Lowest level of a polyomino of 19 squares with free and attractive walls

· · · A · ·
· B C D E ·
F G H I J K
L M N O P ·
Q R · S · ·

In the union of these 19 unit squares, a particle has the energy ∫|∇ψ|² + ∮αψ², so that ∂ψ/∂n + αψ = 0 on the boundary. Here α = −2 along the right of R; and α = 0 (free, or Neumann) on every other wall. Bound the lowest eigenvalue λ, in the continuum. Then bound the probabilities of some well-occupied squares.

Bounds, including those on probabilities, are rounded outwards (lower ones down, upper ones up). Gaps and the probabilities' ranges come from the printed bounds.

A constant ψ gives λ ≤ (−2×1)/19 = −2/19. Along a straight run of squares, the energy per unit probability is at least the lowest level of an interval with the same length and end coefficients.

direction | runs | length | α at the ends | level ≥
along x | A, S | 1 | 0, 0 | 0
along x | BCDE | 4 | 0, 0 | 0
along x | FGHIJK | 6 | 0, 0 | 0
along x | LMNOP | 5 | 0, 0 | 0
along x | QR | 2 | −2, 0 | −4.006
along y | ADIOS | 5 | 0, 0 | 0
along y | BGMR | 4 | 0, 0 | 0
along y | CHN, EJP, FLQ | 3 | 0, 0 | 0
along y | K | 1 | 0, 0 | 0

No square's two runs are cheaper than Q's, so slicing gives λ ≥ −4.006.

From above, try a piecewise bilinear ψ with these corner values:

 ·  ·  ·  0  0  ·  ·
 ·  0  0  0  0  0  ·
 0  0  0  0  0  0  0
 1  1  1  1  0  0  0
 1  2  5  0  0  0  ·
 1  2 18  0  0  ·  ·

Summed over A to S, ∫|∇ψ|² = (0 + 0 + 0 + 0 + 0 + 6 + 6 + 6 + 4 + 0 + 0 + 4 + 60 + 76 + 4 + 0 + 6 + 964 + 0)/6 = 568/3 and ∫ψ² = (0 + 0 + 0 + 0 + 0 + 12 + 12 + 12 + 4 + 0 + 0 + 58 + 210 + 142 + 4 + 0 + 84 + 2080 + 0)/36 = 1309/18. The integral of ψ² is 439/3 where α = −2. So λ ≤ −1860/1309 ≤ −1.420.

Hersch's method gives each shared edge its own number p, and adds p∫ψ² over that edge to the energy on one side and −p∫ψ² on the other, which changes nothing in total. Each square then separates into intervals with these Robin coefficients at their ends (α at walls), and λ is at least the lowest square's level. The table gives each interval's two coefficients and its ground state, with rounded constants and coordinates measured within the square, and adds up the exact levels, each rounded down.

square | x ends: ground state | y ends: ground state | level ≥
A | (0, 0): 1 | (−1.5, 0): cosh(1.62(1−y)) | −2.631
B | (0, 0.4): cos(0.593x) | (−1.6, 0): cosh(1.71(1−y)) | 0.351 − 2.920 = −2.569
C | (−0.4, 0.7): sin(0.135(1−x) + 0.19) | (−1.5, 0): cosh(1.62(1−y)) | 0.018 − 2.631 = −2.613
D | (−0.7, 1.2): sinh(0.541(1−x) + 0.49) | (−1.5, 1.5): exp(−1.5y) | −0.293 − 2.250 = −2.543
E | (−1.2, 0): cosh(1.37(1−x)) | (−0.6, 0): cosh(0.861(1−y)) | −1.869 − 0.742 = −2.611
F | (0, 0.2): cos(0.433x) | (−1.6, 0): cosh(1.71(1−y)) | 0.187 − 2.920 = −2.733
G | (−0.2, 0.1): cosh(0.352(1−x) + 0.29) | (−1.6, 1.6): exp(−1.6y) | −0.125 − 2.560 = −2.685
H | (−0.1, 1.6): sin(0.935(1−x) + 0.53) | (−1.9, 1.5): cosh(1.91(1−y) + 1.1) | 0.874 − 3.649 = −2.775
I | (−1.6, 1.7): sinh(1.60(1−x) + 1.7) | (−0.6, 1.5): 1 + 1.50(1−y) | −2.547
J | (−1.7, 1.5): cosh(1.71(1−x) + 1.4) | (−0.2, 0.6): cos(0.497y + 0.38) | −2.915 + 0.246 = −2.669
K | (−1.5, 0): cosh(1.62(1−x)) | (0, 0): 1 | −2.631
L | (0, −1.6): cosh(1.71x) | (−0.4, 1.6): sin(0.630(1−y) + 0.38) | −2.920 + 0.396 = −2.524
M | (1.6, 1.9): cos(1.63x − 0.77) | (−2.3, 1.6): cosh(2.31(1−y) + 0.85) | 2.672 − 5.329 = −2.657
N | (−1.9, 2.1): sinh(1.90(1−x) + 1.5) | (0, 1.9): cos(1.06y) | −3.594 + 1.126 = −2.468
O | (−2.1, 1.6): cosh(2.11(1−x) + 0.99) | (1.5, 0.6): cos(1.29y − 0.86) | −4.446 + 1.673 = −2.773
P | (−1.6, 0): cosh(1.71(1−x)) | (0, 0.2): cos(0.433y) | −2.920 + 0.187 = −2.733
Q | (0, −1.6): cosh(1.71x) | (0, 0.4): cos(0.593y) | −2.920 + 0.351 = −2.569
R | (1.6, −2): cosh(2.01x + 1.1) | (0, 2.3): cos(1.12y) | −4.033 + 1.250 = −2.783
S | (0, 0): 1 | (0, −1.5): cosh(1.62y) | −2.631

Hence λ ≥ −2.783, set by R. Subdividing tightens this. Each row below uses the optimal p on its grid for the lower bound, and Rayleigh–Ritz with piecewise biquadratic functions for the upper one. Graded parts grow as 1:3:5:… from both ends.

parts per side | numbers p | functions | lower | upper | gap/(−upper) | time
1 | 26 | 101 | −2.765 | −2.435 | 14% | 10 ms
2 equal | 128 | 353 | −2.678 | −2.539 | 5.5% | 20 ms
4 graded | 560 | 1313 | −2.607 | −2.570 | 1.4% | 60 ms
8 graded | 2336 | 5057 | −2.5857 | −2.5760 | 0.38% | 0.2 s
16 graded | 9536 | 19841 | −2.5795 | −2.5769 | 0.10% | 0.9 s

Add a potential ±v where the ground state has probability P. As a trial state it gives λ(±v) ≤ λ ± vP, so with λ ≤ −2.5769, Hersch's lower bounds on λ(+v) and λ(−v) confine P.

place | v | λ(+v) ≥ | λ(−v) ≥ | proved range of P | best trial state
R | 0.5 | −2.1301 | −3.0392 | 89.3% to 92.5% | 91.0%
M | 1 | −2.5415 | −2.6274 | 3.5% to 5.1% | 4.2%